Forces and potentials from energy bounds for ¹A₁, ³A₁ and ³B₂ in BeH₃⁵⁺ (75° rhombus, R = 1.25 bohr)

Two electrons move in the continuum around fixed nuclei: Be, H(1), H(2) and H(3) go round a rhombus of side R, whose angle at Be is 75°, where R = 1.25. In atomic units Ĥ = h₁ + h₂ + 1/r₁₂, with h = −∇²/2 − 4/r_Be − 1/r_H(1) − 1/r_H(2) − 1/r_H(3). Energies omit the nuclear repulsion, 2·1/1.25 + 2·4/1.25 + 1/1.522 + 4/1.983 ≈ 10.674. The point group is C2v, with Be at (0, 0, 0.57), H(1) at (0, 0.76, −0.43), H(2) at (0, 0, −1.42) and H(3) at (0, −0.76, −0.43). In each of the sectors ¹A₁ (totally symmetric), ³A₁ and ³B₂ (transforming like y), the levels are E₀ ≤ E₁ ≤ …, with each multiplet counted once. What does an enclosure of E₀ prove about the exact state?

Bounds are rounded outwards (lower ones and ρ down, upper ones up), and the factor 2λ + 2c − s is rounded up. Relative widths come from the printed numbers.

Certified lower bounds on the levels of h include −10.128 (1a₁), −4.988 (2a₁), −4.254 (1b₂), −3.434 (3a₁), −3.152 (4a₁), −2.796 (2b₂) and −2.112 (3b₂). Their sums bound the levels of Ĥ, as the repulsion is positive. Bazley's projection, 1/r₁₂ ≥ (Q r₁₂ Q)⁻¹ with Q spanned by the pairs of 40 orbitals, restores part of it:

sector | some low configurations without repulsion | Bazley's E₀ ≥ | Bazley's E₁ ≥
¹A₁ | (1a₁)² −20.256, 1a₁ 2a₁ −15.116, 1a₁ 3a₁ −13.562 | −18.129 | −14.194
³A₁ | 1a₁ 2a₁ −15.116, 1a₁ 3a₁ −13.562, 1a₁ 4a₁ −13.280 | −14.300 | −12.755
³B₂ | 1a₁ 1b₂ −14.382, 1a₁ 2b₂ −12.924, 1a₁ 3b₂ −12.240 | −13.516 | −12.235

A normalized ψ of K correlated Gaussians has λ = ⟨Ĥ⟩ and r = (Ĥ − λ)ψ. Even with half its kinetic energy, h is certified to stay above −19.8. So with T the electrons' kinetic energy and any s > 0, Ĥ + c ≥ (T + s)/2 for c = 39.6 + s/2. Given ρ ≤ E₁ and μ ≥ ⟨r|(Ĥ + c)⁻¹|r⟩, the weighted Temple inequality bounds λ − E₀ by ε = μ(ρ + c)/(ρ − λ). Where Bazley's bound on E₀ is closer, ε is the distance to that. The part χ of ψ orthogonal to the exact state lies above ρ and has ⟨χ|Ĥ − E₀|χ⟩ ≤ ε, so ‖χ‖² ≤ b = ε/(ρ − λ) and ⟨χ|T|χ⟩ ≤ τ = 2ε + (2λ + 2c − s)b. By hydrogen's inequality ⟨χ|1/r|χ⟩ ≤ ‖χ‖‖∇χ‖, its 1/r₁₂ is at most √(bτ), and its Σ1/r over both electrons twice that. For an operator A ≥ 0, √⟨A⟩ obeys the triangle inequality, so the exact mean lies between the two values (√⟨ψ|A|ψ⟩ ± √⟨χ|A|χ⟩)², once the larger is divided by 1 − b. Each step is rounded outwards, with μ covering the rounding of λ, and each ± has one more unit in its last digit for the rounding of the root before it.

¹A₁ has ρ = −14.194, s = 10 and c = 44.6. Some smaller bases give:

K | λ | μ | ε | b | τ | √(T in ψ) ± √τ | exact T
16 | −17.9077 | 0.00529 | 0.0434 | 0.0117 | 0.595 | 3.679 ± 0.773 | [8, 21]
32 | −17.90990 | 0.000534 | 0.00437 | 0.00118 | 0.0600 | 3.679 ± 0.246 | [11.7, 15.5]
64 | −17.910113 | 4.94×10⁻⁵ | 0.000405 | 0.000109 | 0.00554 | 3.6785 ± 0.0746 | [12.9, 14.1]

At K = 128 (12 s), λ = −17.9101306 and μ = 3.57×10⁻⁶. Rounding up, ε = 0.0000293, b = 0.0000293/3.7161306 = 7.89×10⁻⁶, τ = 2·0.0000293 + 43.38·7.89×10⁻⁶ = 0.000401 and √(bτ) = 5.63×10⁻⁵.

A | mean in ψ | its root ± √(bound in χ) | exact mean | relative width
T | 13.53104 | 3.6785 ± 0.0202 | [13.38, 13.69] | 2.3%
1/r₁₂ | 2.171491 | 1.47360 ± 0.00752 | [2.149, 2.194] | 2.1%
Σ1/r_Be | 7.32551 | 2.7066 ± 0.0108 | [7.26, 7.39] | 1.8%
Σ1/r_H(1) | 1.64074 | 1.2809 ± 0.0108 | [1.613, 1.669] | 3.4%
Σ1/r_H(2) | 1.02916 | 1.0145 ± 0.0108 | [1.007, 1.052] | 4.4%

³A₁ has ρ = −12.755, s = 10 and c = 44.6. Some smaller bases give:

K | λ | μ | ε | b | τ | √(T in ψ) ± √τ | exact T
32 | −14.2792 | 0.00351 | 0.0208 | 0.0137 | 0.736 | 3.161 ± 0.859 | [5, 17]
64 | −14.28064 | 0.000415 | 0.00867 | 0.00569 | 0.306 | 3.161 ± 0.555 | [6.7, 13.9]
128 | −14.280811 | 4.10×10⁻⁵ | 0.000856 | 0.000562 | 0.0302 | 3.161 ± 0.175 | [8.9, 11.2]

At K = 256 (44 s), λ = −14.280825 and μ = 7.19×10⁻⁶. Rounding up, ε = 0.000151, b = 0.000151/1.525825 = 9.90×10⁻⁵, τ = 2·0.000151 + 50.64·9.90×10⁻⁵ = 0.00532 and √(bτ) = 0.000726.

A | mean in ψ | its root ± √(bound in χ) | exact mean | relative width
T | 9.99451 | 3.1614 ± 0.0731 | [9.53, 10.47] | 9.4%
1/r₁₂ | 0.78700 | 0.8871 ± 0.0271 | [0.739, 0.836] | 12%
Σ1/r_Be | 4.90055 | 2.2137 ± 0.0383 | [4.73, 5.08] | 7.1%
Σ1/r_H(1) | 1.96756 | 1.4027 ± 0.0383 | [1.86, 2.08] | 11%
Σ1/r_H(2) | 1.52504 | 1.2349 ± 0.0383 | [1.43, 1.63] | 13%

³B₂ has ρ = −12.235, s = 10 and c = 44.6. Some smaller bases give:

K | λ | μ | ε | b | τ | √(T in ψ) ± √τ | exact T
32 | −13.4929 | 0.00194 | 0.0231 | 0.0184 | 1.01 | 3.15 ± 1.02 | [4, 18]
64 | −13.49374 | 0.000246 | 0.00633 | 0.00503 | 0.276 | 3.153 ± 0.527 | [6.8, 13.7]
128 | −13.493837 | 3.39×10⁻⁵ | 0.000872 | 0.000693 | 0.0380 | 3.153 ± 0.196 | [8.7, 11.3]

At K = 256 (46 s), λ = −13.493849 and μ = 7.74×10⁻⁶. Rounding up, ε = 0.000199, b = 0.000199/1.258849 = 0.000159, τ = 2·0.000199 + 52.22·0.000159 = 0.00871 and √(bτ) = 0.00118.

A | mean in ψ | its root ± √(bound in χ) | exact mean | relative width
T | 9.93983 | 3.1527 ± 0.0935 | [9.3, 10.6] | 13%
1/r₁₂ | 0.83116 | 0.9117 ± 0.0345 | [0.76, 0.90] | 17%
Σ1/r_Be | 4.84951 | 2.2022 ± 0.0487 | [4.63, 5.07] | 9.1%
Σ1/r_H(1) | 1.87116 | 1.3679 ± 0.0487 | [1.74, 2.01] | 14%
Σ1/r_H(2) | 1.12450 | 1.0604 ± 0.0487 | [1.02, 1.24] | 20%

The total energy E is E₀ ∈ [λ − ε, λ] plus the centres' own [10.6738, 10.6739]. The virial theorem gives the force on a uniform stretch, −R dE/dR = E + ⟨T⟩:

state | E | E + ⟨T⟩ | dE/dR | the frame tends to
¹A₁ | [−7.2364, −7.2362] | [6.1436, 6.4538] | [−5.17, −4.91] | expand
³A₁ | [−3.6072, −3.6069] | [5.9228, 6.8631] | [−5.50, −4.73] | expand
³B₂ | [−2.8203, −2.8199] | [6.4797, 7.7801] | [−6.3, −5.1] | expand

The exact means are ordered (with overlapping ones in braces) as follows.
T: {³B₂, ³A₁} < ¹A₁
1/r₁₂: {³A₁, ³B₂} < ¹A₁
Σ1/r_Be: {³B₂, ³A₁} < ¹A₁
Σ1/r_H(1): ¹A₁ < {³B₂, ³A₁}
Σ1/r_H(2): {¹A₁, ³B₂} < ³A₁